Lowest level of an undecomino with repulsive, hard and free walls

· · · A · ·
· B C D E F
G H I · · ·
J K · · · ·

In the union of these 11 unit squares, a particle has the energy ∫|∇ψ|² + ∮αψ², so that ∂ψ/∂n + αψ = 0 on the boundary. Here α = 0 (free, or Neumann) along the left of B and the right of I; α = ∞ (hard, ψ = 0) along the left of GJ, the top of G and the right of A; and α = 0.5 on every other wall. Bound the lowest eigenvalue λ, in the continuum. How does λ respond to a change of one wall?

Bounds are rounded outwards (lower ones down, upper ones up). Gaps come from the printed bounds.

Along a straight run of squares, the energy per unit probability is at least the lowest level of an interval with the same length and end coefficients.

direction | runs | length | α at the ends | level ≥
along x | A | 1 | 0.5, ∞ | 3.373
along x | BCDEF | 5 | 0, 0.5 | 0.052
along x | GHI | 3 | 0, ∞ | 0.274
along x | JK | 2 | 0.5, ∞ | 1.028
along y | AD, CI | 2 | 0.5, 0.5 | 0.426
along y | BHK | 3 | 0.5, 0.5 | 0.264
along y | E, F | 1 | 0.5, 0.5 | 0.921
along y | GJ | 2 | 0.5, ∞ | 1.028

No square's two runs are cheaper than B's, so slicing gives λ ≥ 0.316.

From above, try a piecewise bilinear ψ with these corner values:

 ·  ·  ·  2  0  ·  ·
 · 13 14 10  0  3  2
 0  0 19 17  6  2  2
 0 10 14 19  ·  ·  ·
 0  8  8  ·  ·  ·  ·

Summed over A to K, ∫|∇ψ|² = (376 + 1020 + 274 + 916 + 88 + 4 + 400 + 1056 + 76 + 496 + 136)/6 = 807 and ∫ψ² = (496 + 5190 + 8236 + 2908 + 304 + 184 + 400 + 4632 + 10738 + 976 + 3664)/36 = 1048. The integral of ψ² is 1031 where α = 0.5. So λ ≤ 2645/2096 ≤ 1.262.

Hersch's method gives each shared edge its own number p, and adds p∫ψ² over that edge to the energy on one side and −p∫ψ² on the other, which changes nothing in total. Each square then separates into intervals with these Robin coefficients at their ends (α at walls), and λ is at least the lowest square's level. The table gives each interval's two coefficients and its ground state, with rounded constants and coordinates measured within the square, and adds up the exact levels, each rounded down.

square | x ends: ground state | y ends: ground state | level ≥
A | (0.5, ∞): sin(1.84(1−x)) | (−1.54, 0.5): cosh(1.61(1−y) + 0.32) | 3.373 − 2.581 = 0.792
B | (0, −0.01): cosh(0.100x) | (0.37, 0.5): cos(0.898y − 0.39) | −0.011 + 0.807 = 0.796
C | (0.01, 0.78): cos(0.791x − 0.013) | (−0.21, 0.5): cos(0.411y + 0.47) | 0.625 + 0.168 = 0.793
D | (−0.78, 0.39): cosh(0.890(1−x) + 0.47) | (0.5, 1.54): cos(1.26y − 0.38) | −0.793 + 1.591 = 0.798
E | (−0.39, 0.42): sinh(0.364(1−x) + 1.3) | (0.5, 0.5): cos(0.960y − 0.48) | −0.133 + 0.921 = 0.788
F | (−0.42, 0.5): sinh(0.356(1−x) + 0.89) | (0.5, 0.5): cos(0.960y − 0.48) | −0.127 + 0.921 = 0.794
G | (∞, −1.68): sinh(1.53x) | (0.36, ∞): sin(1.77(1−y)) | −2.339 + 3.137 = 0.798
H | (1.68, −0.15): sin(0.911x + 0.50) | (0.52, −0.37): sinh(0.201y + 0.41) | 0.829 − 0.041 = 0.788
I | (0.15, 0): cos(0.378(1−x)) | (0.5, 0.21): cos(0.808y − 0.55) | 0.142 + 0.653 = 0.795
J | (∞, −0.7): sin(0.921x) | (0.5, −0.36): sinh(0.196y + 0.41) | 0.847 − 0.039 = 0.808
K | (0.7, 0.5): cos(1.04x − 0.59) | (0.5, −0.52): cosh(0.531y + 1.8) | 1.082 − 0.282 = 0.800

Hence λ ≥ 0.788, set by E and H. Subdividing tightens this. Each row below uses the optimal p on its grid for the lower bound, and Rayleigh–Ritz with piecewise biquadratic functions for the upper one. Graded parts grow as 1:3:5:… from both ends.

parts per side | numbers p | functions | lower | upper | gap/upper | time
1 | 12 | 55 | 0.795 | 1.022 | 22% | 6 ms
2 equal | 68 | 199 | 0.836 | 0.986 | 15% | 20 ms
4 graded | 312 | 751 | 0.885 | 0.954 | 7.2% | 30 ms
8 graded | 1328 | 2911 | 0.911 | 0.941 | 3.2% | 0.1 s
16 graded | 5472 | 11455 | 0.924 | 0.937 | 1.4% | 0.7 s

With a single wall changed, the same two methods give these enclosures of λ, for seven of the 14 walls.

wall | α | lower | upper
left of B | 0 → ∞ | 1.136 | 1.145
right of I | 0 → ∞ | 1.337 | 1.373
left of GJ | ∞ → 0 | 0.801 | 0.817
right of A | ∞ → 0 | 0.7727 | 0.7809
top of G | ∞ → 0 | 0.7652 | 0.7674
top of EF | 0.5 → 0 | 0.881 | 0.901
left of A | 0.5 → 0 | 0.907 | 0.925